30 particles with the logarithmic repulsion −ln r in a periodic 2D cell

30 identical classical particles lie in a periodic cell of area 30, which is a √3 : 2 rectangle. They and their images interact by v(r) = −ln r, in a uniform neutralizing background. Enclose e₀, the least value of the energy per particle e.

Bounds, including those on the frustration, are rounded outwards (lower ones down, upper ones up). Gaps come from the printed bounds.

The edges are 5.097, 5.886, and the wave exp(2πik·x) with indices (n₁ n₂) has k² = q/103.923, where q = 4n₁² + 3n₂². Take Ewald's split v = s + w with s = ½E₁(πr²), and let a hat denote the Fourier transform. Then e = b + ½ Σ s(r) + ½ Σ m ŵ(k). The first sum is over a particle's partners and images, averaged over particles, and the second over k ≠ 0, with m = |Σ exp(2πik·x)|²/900. The constant is b = [−ŝ(0) − w(0)]/2 = −0.680486. Both sums are nonnegative, so e₀ ≥ −0.6805.

A Bravais lattice fits if its reciprocal basis has integer indices with determinant ±30. The best found are:
basis | q | first three r (partners) | ½ Σ s | ½ Σ m ŵ | e, at most
(0 6) (5 3) | 108, 127 | 1.019 (2), 1.105 (4), 1.817 (4) | 0.009269 | 0.011457 | −0.65976
(3 5) (3 −5) | 111, 111 | 1.033 (4), 1.177 (2), 1.699 (2) | 0.00958 | 0.01188 | −0.65902
(0 6) (5 2) | 108, 112 | 1.019 (2), 1.038 (2), 1.193 (2) | 0.009764 | 0.012133 | −0.65858
(5 0) (2 −6) | 100, 124 | 0.981 (2), 1.092 (2), 1.177 (2) | 0.010144 | 0.012674 | −0.65766
None of 304 numerical descents beats the first.

Following Delsarte and Yudin, move a function g(x) = Σ g_k cos(2πk·x)/30 from the first sum to the second. Both stay nonnegative if g lies below s summed over images and g_k ≥ −ŵ(k), and the bound rises by [g₀ − g(0)]/2. Linear programs find g, and Taylor bounds on boxes prove the inequality. Gaps are relative to the 0.0207 between b and the upper bound. Unused waves have g_k = 0, so their ½ Σ m ŵ is dropped, which is listed for the best trial on the same scale. The relaxed (dual) optimum can give an unused wave an impossible m ≤ −0.002, and the first with k² < 5.5 is named.
q up to | waves | lower bound | gap | dropped | violated | seconds
31 | 30 | −0.6784 | 90% | 55% | m(3 1) = −0.28 | 0.09
67 | 64 | −0.6731 | 64% | 55% | m(0 5) = −0.69 | 0.2
112 | 110 | −0.66808 | 40% | 27% | m(6 1) = −0.0090 | 0.4
228 | 210 | −0.66029 | 2.6% | under 0.1% | m(0 9) = −0.22 | 0.4
343 | 318 | −0.65999 | 1.1% | under 0.1% | m(9 3) = −0.069 | 0.9
523 | 480 | −0.65997 | 1.0% | under 0.1% | m(5 12) = −0.13 | 2.0
So −0.65997 ≤ e₀ ≤ −0.65976.

Some waves of the best certificate, with m averaged over those related by symmetry (uncertified; 0 means zero within the solvers' tolerance):
indices | number | q | k | ŵ | ŵ + g_k | m, relaxed | m, trial
(0 1) | 2 | 3 | 0.170 | 5.04 | 5.04 | 0 | 0
(1 0) | 2 | 4 | 0.196 | 3.66 | 3.67 | 0 | 0
(1 1) | 4 | 7 | 0.260 | 1.91 | 1.92 | 0 | 0
(3 4) | 4 | 84 | 0.899 | 0.0155 | 0.00561 | 0 | 0
(2 5) | 4 | 91 | 0.936 | 0.0116 | 0.00332 | 0 | 0
(4 3) | 4 | 91 | 0.936 | 0.0116 | 0.00288 | 0 | 0
(5 0) | 2 | 100 | 0.981 | 0.00805 | 0 | 0.0059 | 0
(5 1) | 4 | 103 | 0.996 | 0.00714 | 0 | 0.023 | 0
(0 6) | 2 | 108 | 1.019 | 0.00585 | 0 | 0.26 | 1
(3 5) | 4 | 111 | 1.033 | 0.00520 | 0 | 0.054 | 0
(1 6) | 4 | 112 | 1.038 | 0.00500 | 0 | 0.14 | 0
(4 4) | 4 | 112 | 1.038 | 0.00500 | 0 | 0.17 | 0
(5 2) | 4 | 112 | 1.038 | 0.00500 | 0 | 0.16 | 0
(2 6) | 4 | 124 | 1.092 | 0.00314 | 0 | 0.18 | 0
(5 3) | 4 | 127 | 1.105 | 0.00280 | 0 | 0.45 | 1
(4 5) | 4 | 139 | 1.157 | 0.00178 | 0 | 0.085 | 0
(3 6) | 4 | 144 | 1.177 | 0.00148 | 0.00020 | 0 | 0
(6 0) | 2 | 144 | 1.177 | 0.00148 | 0 | 0.12 | 0
(0 7) | 2 | 147 | 1.189 | 0.00132 | 0 | 0.13 | 0
(6 1) | 4 | 147 | 1.189 | 0.00132 | 0 | 0.014 | 0
Over all waves, and from unrounded values, the trial's ½ Σ (ŵ + g_k) m is under 1% of the gap, and its pairs' s − g is the rest.

The infinite triangular crystal has e = −0.660559. This cell provably frustrates it, by between 0.00058 and 0.00080 per particle.